The order of the levels of a one-electron model of Ag

In the continuum in three dimensions, H = −½∇² + V(r) in atomic units, with V(r) = −(1 + 46/(1 + 3.5(e^(1.4r) − 1)))/r. The parameters are round model values. A level's label starts with its number of radial nodes plus ℓ + 1. In what order do the bound levels come, as 47 spin-½ particles fill them, and how short a proof does each step have?

Bounds are rounded outwards (lower ones down, upper ones up), and each staircase's heights away from the curve that it bounds, sometimes with an extra margin. Gaps between levels come from the printed numbers.

At a fixed energy ε, w = √r times the radial function obeys w″ = Qw in the variable ln r, with Q = (ℓ + ½)² + 2r²(V − ε). By Sturm's theorem its zeros count the sector's levels below ε, and raising Q can only remove zeros. So a staircase above Q can prove that one level is below ε, and a staircase below Q that the next is above. The table lists consecutive levels from a validated integration, leaving out the deepest, with the running number of states. It then gives the gap to the next level, between the middles of their intervals and relative to the lower one's binding energy, a separating ε, and the fewest steps found for the two staircases, with at most 60 each and round radii.

level | E between | states | gap | ε | steps
3s | −22.71 and −22.70 | 12 | 16% | – | none found
3p | −19.11 and −19.10 | 18 | 36% | −14 | 20 + 18
3d | −12.18 and −12.17 | 28 | 75% | −8 | 10 + 12
4s | −2.995 and −2.994 | 30 | 36% | – | none found
4p | −1.916 and −1.915 | 36 | 86% | −0.8 | 16 + 13
4d | −0.2648 and −0.2647 | 46 | 5.8% | – | none found
5s | −0.2494 and −0.2493 | 48 | 48% | – | none found
5p | −0.1289 and −0.1288 | 54 | 38% | −0.1 | 23 + 37
6s | −0.08023 and −0.08022 | 56 | 31% | – | none found
6p | −0.05526 and −0.05525 | 62 | – | – | –
In this model the 47 particles leave one place free in 5s.

Two of these pairs of staircases are written out below. On a step of height ±k², let a be k times its length in ln r. Then y = w′/w becomes k(y + k tanh a)/(k + y tanh a) for +k², and k(y − k tan a)/(k + y tan a) for −k². A finite first step starts w at y = k, and the last step adds a zero if it's entered with y < −k. A wall is an infinitely high step, which starts w at zero or ends the count. Each row gives the radius where a step ends, its height (proved in interval arithmetic), a, the new y and the zeros so far. The proof itself uses unrounded a and y.

For 3d < −8, Q = 6.25 − 2r + 16r² − 184r/(7e^(1.4r) − 5), and a staircase above Q must give at least one zero:
r | height | a | y | zeros
0.072 | 6.26 | – | 2.502 | 0
0.115 | 1.36 | 0.5461 | 1.491 | 0
0.16 | −0.33 | 0.1897 | 0.9214 | 0
0.215 | −1.49 | 0.3607 | 0.3588 | 0
0.38 | −2.3 | 0.8637 | −1.109 | 0
0.46 | −1.44 | 0.2293 | −1.771 | 0
0.57 | 0.37 | 0.1304 | −2.719 | 0
0.73 | 4.03 | 0.4967 | −4.756 | 0
1.15 | 18.07 | 1.932 | 9.339 | 1
∞ | wall | – | – | 1

For 4s > −8, Q = 0.25 − 2r + 16r² − 184r/(7e^(1.4r) − 5), and a staircase below Q must give at most three zeros:
r | height | a | y | zeros
0.0016 | 0.1 | – | 0.3162 | 0
0.004 | −0.12 | 0.3174 | 0.1557 | 0
0.0076 | −0.44 | 0.4258 | −0.1311 | 0
0.013 | −0.9 | 0.5093 | −0.7161 | 0
0.0225 | −1.65 | 0.7046 | −3.438 | 0
0.064 | −4.25 | 2.155 | −0.09104 | 1
0.094 | −5.6 | 0.9097 | −3.296 | 1
0.54 | −8.68 | 5.151 | 0.8825 | 3
0.69 | −6.2 | 0.6103 | −0.6884 | 3
0.86 | −3 | 0.3815 | −1.646 | 3
1.15 | 1.73 | 0.3822 | −2.144 | 3
∞ | 12.06 | – | k ≈ 3.473 | 3

For 4p < −0.8, Q = 2.25 − 2r + 1.6r² − 184r/(7e^(1.4r) − 5), and a staircase above Q must give at least three zeros:
r | height | a | y | zeros
0.02 | 2.26 | – | 1.503 | 0
0.034 | 0.54 | 0.3899 | 1.009 | 0
0.046 | −0.48 | 0.2094 | 0.6583 | 0
0.059 | −1.27 | 0.2805 | 0.2856 | 0
0.074 | −2.03 | 0.3228 | −0.1789 | 0
0.095 | −2.81 | 0.4188 | −0.9712 | 0
0.2 | −3.76 | 1.444 | 5.534 | 1
0.265 | −6.72 | 0.7295 | 1.106 | 1
0.73 | −7.64 | 2.801 | 2.431 | 2
0.96 | −6.28 | 0.6864 | 0.2104 | 2
1.15 | −4.98 | 0.4030 | −0.7124 | 2
1.4 | −3.17 | 0.3502 | −1.596 | 2
1.7 | −0.95 | 0.1892 | −2.597 | 2
2.25 | 3.24 | 0.5045 | −5.362 | 2
4 | 19.47 | 2.539 | 5.018 | 3
∞ | wall | – | – | 3

For 4d > −0.8, Q = 6.25 − 2r + 1.6r² − 184r/(7e^(1.4r) − 5), and a staircase below Q must give at most one zero:
r | height | a | y | zeros
0.065 | 1.64 | – | 1.281 | 0
0.097 | 0.15 | 0.1550 | 0.8884 | 0
0.125 | −0.87 | 0.2365 | 0.5396 | 0
0.155 | −1.74 | 0.2838 | 0.1384 | 0
0.195 | −2.63 | 0.3723 | −0.4789 | 0
0.25 | −3.48 | 0.4635 | −1.619 | 0
0.69 | −4.5 | 2.154 | 0.7410 | 1
0.85 | −3.85 | 0.4092 | −0.09448 | 1
1 | −2.98 | 0.2806 | −0.6014 | 1
1.2 | −2.02 | 0.2591 | −1.102 | 1
1.45 | −0.63 | 0.1502 | −1.547 | 1
1.9 | 1.18 | 0.2936 | −2.084 | 1
∞ | 4.54 | – | k ≈ 2.131 | 1